What does it cost to align the spins of Am⁶³⁺?

Am⁶³⁺ (germanium-like americium) has 32 electrons and a fixed nucleus, with H = Σᵢ(−½∇ᵢ² − 95/rᵢ) + W (continuum, nonrelativistic, atomic units), where W sums 1/rᵢⱼ over 496 pairs. Bound the lowest energy E(S) at total spin S = 0, 2, 5, 7, 10, 11, 12, 15 and 16, and compare it with the ground state's, E₀.

Bounds, including those on the percentage cost of full polarization, are rounded outwards (lower ones down, upper ones up). Gaps and percentages come from the printed numbers.

The Hartree–Fock determinant [Ar] 3d¹⁰ 4s² 4p² ³P gives E₀ ≤ −24313. A multiplet of spin S or more has a component with 16 + S electrons up and 16 − S down, which fill levels separately. Without W, shell n holds n² of each at −4512.5/n²:

S | up, by shell | down, by shell | Σ 1/(2n²) | E(S) ≥
0 | 1 + 4 + 9 + 2 | 1 + 4 + 9 + 2 | 25/8 | −28204
2 | 1 + 4 + 9 + 4 | 1 + 4 + 9 | 25/8 | −28204
5 | 1 + 4 + 9 + 7 | 1 + 4 + 6 | 293/96 | −27546
7 | 1 + 4 + 9 + 9 | 1 + 4 + 4 | 865/288 | −27107
10 | 1 + 4 + 9 + 12 | 1 + 4 + 1 | 211/72 | −26449
11 | 1 + 4 + 9 + 13 | 1 + 4 | 93/32 | −26229
12 | 1 + 4 + 9 + 14 | 1 + 3 | 45/16 | −25383
15 | 1 + 4 + 9 + 16 + 1 | 1 | 63/25 | −22743
16 | 1 + 4 + 9 + 16 + 2 | 0 | 51/25 | −18411

This already excludes S ≥ 15 for the ground state. Smearing the 32 electrons to Gaussians of width s lowers their repulsion, and their difference from a screening charge (charges q shaped like exp(−r²/a²)) has a positive Coulomb energy. Dropping that square gives Onsager's inequality W ≥ Σᵢu(rᵢ) − D, with u(r) = maxₛ[Σq erf(r/√(a² + s²))/r − 1/(√(2π)s)] and D = ΣΣqq′/√(π(a² + a′²)). That leaves independent electrons, whose lowest levels we add up. In −½∇² − 95/r + u with no condition on the spin, (q, a) = (1.6, 0.015), (5.6, 0.042), (17.1, 0.11), (7.7, 0.24) gives D ≤ 3767.76 and, per electron, the lower bounds 1s² −4122.68, 2s² −842.60, 2p⁶ −823.22, 3s² −313.92, 3p⁶ −304.59, 3d¹⁰ −287.19, 4s² −160.12, 4p² −155.82, so E₀ ≥ −20829.04 − 3767.76 ≥ −24597.

Refitting the screening for each S, and taking a determinant of that spin, brackets each excitation energy:

S | determinant | E(S) ≤ | E(S) ≥ | E(S) − E₀
0 | [Ar] 3d¹⁰ 4s² 4p² | −24313 | −24597 | 0 to 284
2 | [Ar] 3d¹⁰ 4s 4p³ | −24310 | −24593 | 0 to 287
5 | [Ar] 3d⁷ 4s 4p³ 4d³ | −23901 | −24169 | 144 to 696
7 | [Ar] 3d⁵ 4s 4p³ 4d⁵ | −23621 | −23878 | 435 to 976
10 | [Ne] 3s² 3p³ 3d⁵ 4s 4p³ 4d⁵ 4f³ | −23124 | −23362 | 951 to 1473
11 | [Ne] 3s 3p³ 3d⁵ 4s 4p³ 4d⁵ 4f⁴ | −22949 | −23180 | 1133 to 1648
12 | 1s² 2s² 2p⁵ 3s 3p³ 3d⁵ 4s 4p³ 4d⁵ 4f⁵ | −22253 | −22471 | 1842 to 2344
15 | 1s² 2s 2p³ 3s 3p³ 3d⁵ 4s 4p³ 4d⁵ 4f⁷ 5s | −20056 | −20227 | 4086 to 4541
16 | 1s 2s 2p³ 3s 3p³ 3d⁵ 4s 4p³ 4d⁵ 4f⁷ 5s 5p | −15956 | −16090 | 8223 to 8641

Here are the certificates for four of these rows. For S = 2, (q, a) = (1.6, 0.015), (5.6, 0.042), (17.2, 0.11), (7.6, 0.24) and D ≤ 3777.25 (the unrounded sum of self-energies near 68.1, 298, 1073, 96.0 and cross terms near 227, 280, 57.1, 923, 197, 559). For S = 5, (q, a) = (1.7, 0.015), (6.1, 0.044), (14, 0.11), (10.2, 0.25) and D ≤ 3542.76 (the unrounded sum of self-energies near 76.9, 337, 711, 166 and cross terms near 252, 242, 78.1, 813, 277, 590). For S = 11, (q, a) = (1.6, 0.015), (5.7, 0.043), (9.1, 0.097), (15.6, 0.24) and D ≤ 3207.05 (the unrounded sum of self-energies near 68.1, 301, 341, 405 and cross terms near 226, 167, 117, 552, 412, 619). For S = 16, (q, a) = (1.6, 0.024), (5.2, 0.064), (13.3, 0.16), (11.8, 0.29) and D ≤ 2423.36 (the unrounded sum of self-energies near 42.6, 169, 441, 192 and cross terms near 137, 148, 73.2, 453, 233, 535). Lower bounds on the filled levels:

subshell | S = 2 | S = 5 | S = 11 | S = 16
1s | 1↑ 1↓ −4122.14 | 1↑ 1↓ −4132.87 | 1↑ 1↓ −4154.84 | 1↑ −4255.41
2s | 1↑ 1↓ −842.17 | 1↑ 1↓ −852.59 | 1↑ 1↓ −869.07 | 1↑ −917.40
2p | 3↑ 3↓ −822.76 | 3↑ 3↓ −833.53 | 3↑ 3↓ −851.05 | 3↑ −907.44
3s | 1↑ 1↓ −313.71 | 1↑ 1↓ −319.66 | 1↑ −328.04 | 1↑ −345.65
3p | 3↑ 3↓ −304.37 | 3↑ 3↓ −310.74 | 3↑ −319.84 | 3↑ −339.78
3d | 5↑ 5↓ −286.92 | 5↑ 2↓ −294.44 | 5↑ −305.21 | 5↑ −328.27
4s | 1↑ −160.05 | 1↑ −162.24 | 1↑ −165.13 | 1↑ −171.69
4p | 3↑ −155.75 | 3↑ −158.07 | 3↑ −161.18 | 3↑ −168.43
4d | empty | 3↑ −150.75 | 5↑ −154.30 | 5↑ −162.15
4f | empty | empty | 4↑ −146.26 | 7↑ −153.48
5s | empty | empty | empty | 1↑ −102.23
5p | empty | empty | empty | 1↑ −100.45

So E(2) ≥ −20815.32 − 3777.25 ≥ −24593, E(5) ≥ −20625.64 − 3542.76 ≥ −24169, E(11) ≥ −19972.94 − 3207.05 ≥ −23180 and E(16) ≥ −13666.24 − 2423.36 ≥ −16090. As −24169 > −24313, every ground state of Am⁶³⁺ has S ≤ 4. S = 2 is not excluded: its determinant is 3 above the best one, but its gap is 283. Between neighbouring rows the bounds prove E(2) < E(5), E(5) < E(7), E(7) < E(10), E(11) < E(12), E(12) < E(15) and E(15) < E(16).

Each gap, split by evaluating the steps in the determinant, against its exchange energy X (uncertified):

S | gap | smearing loss | dropped square | the rest | X | gap/X
0 | 284 | 126 | 157 | 1 | 304 | 0.93
2 | 283 | 126 | 155 | 2 | 306 | 0.92
5 | 268 | 118 | 148 | 2 | 295 | 0.91
7 | 257 | 113 | 141 | 3 | 290 | 0.89
10 | 238 | 104 | 132 | 2 | 289 | 0.82
11 | 231 | 100 | 130 | 1 | 291 | 0.79
12 | 218 | 94 | 121 | 3 | 283 | 0.77
15 | 171 | 71 | 98 | 2 | 267 | 0.64
16 | 134 | 50 | 83 | 1 | 243 | 0.55

From S = 0 to 16 the antiparallel pairs, which no Fermi hole keeps apart, go from 256 to 0, and the smearing loss from 41% to 21% of X. Full polarization costs between 33.8% and 35.2% of the total binding energy.